Ground state of a quantum graph with one independent loop and eight Dirichlet ends

The wires are AB, AC, AD, BI, CE, CF, FG, FH, FI, HJ, HK, JL, KM, BO, GO, GO, IO, JO, KO, LO, LO of length 1. On each, the Hamiltonian is −d²/dx². At an end marked O, ψ = 0. At the vertices A to M, ψ is continuous and its outgoing slopes add up to zero. Bound the lowest level λ₁.

Bounds are rounded outwards (lower ones down, upper ones up), and the tabulated energies are rounded up. Gaps come from the printed bounds.

The total length is 21, and cutting AD, CE or KM would isolate a part from O, so rearrangement onto an interval with one free end gives λ₁ ≥ π²/1764 ≥ 0.00559.

The torsion function w solves −w″ = 1. Its vertex values, named after the vertices, obey Σ(own − neighbour's)/ℓ = Σℓ/2, summed over a vertex's wires, of lengths ℓ:

6A − 2B − 2C − 2D = 3
−2A + 6B − 2I = 3
−2A + 6C − 2E − 2F = 3
−2A + 2D = 1
−2C + 2E = 1
−C + 4F − G − H − I = 2
−2F + 6G = 3
−2F + 6H − 2J − 2K = 3
−2B − 2F + 6I = 3
−2H + 6J − 2L = 3
−2H + 6K − 2M = 3
−2J + 6L = 3
−2K + 2M = 1

So (A, B, C, D, E, F, G, H, I, J, K, L, M) = (1675, 1005, 1741, 1826, 1892, 1203, 552, 1028, 887, 612, 816, 355, 967)/302.

wire | ℓ | w, with x from the first end | maximum | ∫w | ∫w²
AB | 1 | 1675/302 − 519x/302 − x²/2 | 5.546 at A | 4.520 | 20.846
AC | 1 | 1675/302 + 217x/302 − x²/2 | 5.805 at x = 217/302 | 5.739 | 32.941
AD | 1 | 1675/302 + x − x²/2 | 6.046 at D | 5.880 | 34.593
BI | 1 | 1005/302 + 33x/302 − x²/2 | 3.334 at x = 33/302 | 3.216 | 10.355
CE | 1 | 1741/302 + x − x²/2 | 6.265 at E | 6.098 | 37.211
CF | 1 | 1741/302 − 387x/302 − x²/2 | 5.765 at C | 4.958 | 24.843
FG | 1 | 1203/302 − 250x/151 − x²/2 | 3.983 at F | 2.989 | 9.323
FH | 1 | 1203/302 − 12x/151 − x²/2 | 3.983 at F | 3.777 | 14.295
FI | 1 | 1203/302 − 165x/302 − x²/2 | 3.983 at F | 3.544 | 12.650
HJ | 1 | 514/151 − 265x/302 − x²/2 | 3.404 at H | 2.799 | 7.991
HK | 1 | 514/151 − 61x/302 − x²/2 | 3.404 at H | 3.136 | 9.879
JL | 1 | 306/151 − 53x/151 − x²/2 | 2.026 at J | 1.684 | 2.899
KM | 1 | 408/151 + x − x²/2 | 3.202 at M | 3.035 | 9.235
BO | 1 | 1005/302 − 427x/151 − x²/2 | 3.328 at B | 1.747 | 3.977
GO | 1 | 276/151 − 401x/302 − x²/2 | 1.828 at G | 0.997 | 1.274
GO | 1 | 276/151 − 401x/302 − x²/2 | 1.828 at G | 0.997 | 1.274
IO | 1 | 887/302 − 368x/151 − x²/2 | 2.937 at I | 1.552 | 3.129
JO | 1 | 306/151 − 461x/302 − x²/2 | 2.026 at J | 1.097 | 1.546
KO | 1 | 408/151 − 665x/302 − x²/2 | 2.702 at K | 1.434 | 2.667
LO | 1 | 355/302 − 102x/151 − x²/2 | 1.175 at L | 0.671 | 0.567
LO | 1 | 355/302 − 102x/151 − x²/2 | 1.175 at L | 0.671 | 0.567

For a positive function, the least value of −w″/w is a lower bound (Barta), so λ₁ ≥ 1/max w ≥ 0.1596. As a trial state, w gives λ₁ ≤ ∫w/∫w² ≈ 60.541/242.06, at most 0.2502.

Grounding one more vertex (ψ = 0 there) gives a lowest level of at most λ₂. The new torsion function peaks at 2.851 for A, 4.482 for B, 2.682 for C, 4.304 for D, 3.998 for E, 23/6 for F, 5.649 for G, 58/11 for H, 4.879 for I, 137/23 for J, 5.877 for K, 6.194 for L and 6.085 for M. With C grounded it has A = 3409/1864, B = 1545/932, D = 4341/1864, E = 1/2, F = 3309/1864, G = 2035/1864, H = 551/233, I = 3065/1864, J = 3051/1864, K = 1017/466, L = 1949/1864, M = 625/233 and peaks at M, so Barta gives λ₂ ≥ 0.372.

The energy of w is 60.541/242.06 ≈ 0.2501, and its variance is 21/242.06 − 0.2501² ≈ 0.0242. Temple's bound is 0.2501 − 0.0242/(0.372 − 0.2501), so λ₁ ≥ 0.0515, no better than Barta's 0.1596. Each further step solves −v″ = w and replaces w by v. The table gives its energy and variance, and Temple's bound both with λ₂ ≥ 0.372 and with λ₂ ≥ 0.574, which an exact count of levels proves.

step | upper | variance | lower, with 0.372 | with 0.574 | smaller gap/upper | time so far
1 | 0.25011 | 0.0242 | 0.0515 | 0.1753 | 30% | <1 ms
2 | 0.23008 | 0.00106 | 0.2226 | 0.2269 | 1.4% | 3 ms
3 | 0.22785 | 0.000139 | 0.22688 | 0.22744 | 0.18% | 7 ms
4 | 0.227520 | 2.1×10⁻⁵ | 0.227374 | 0.227459 | 0.027% | 10 ms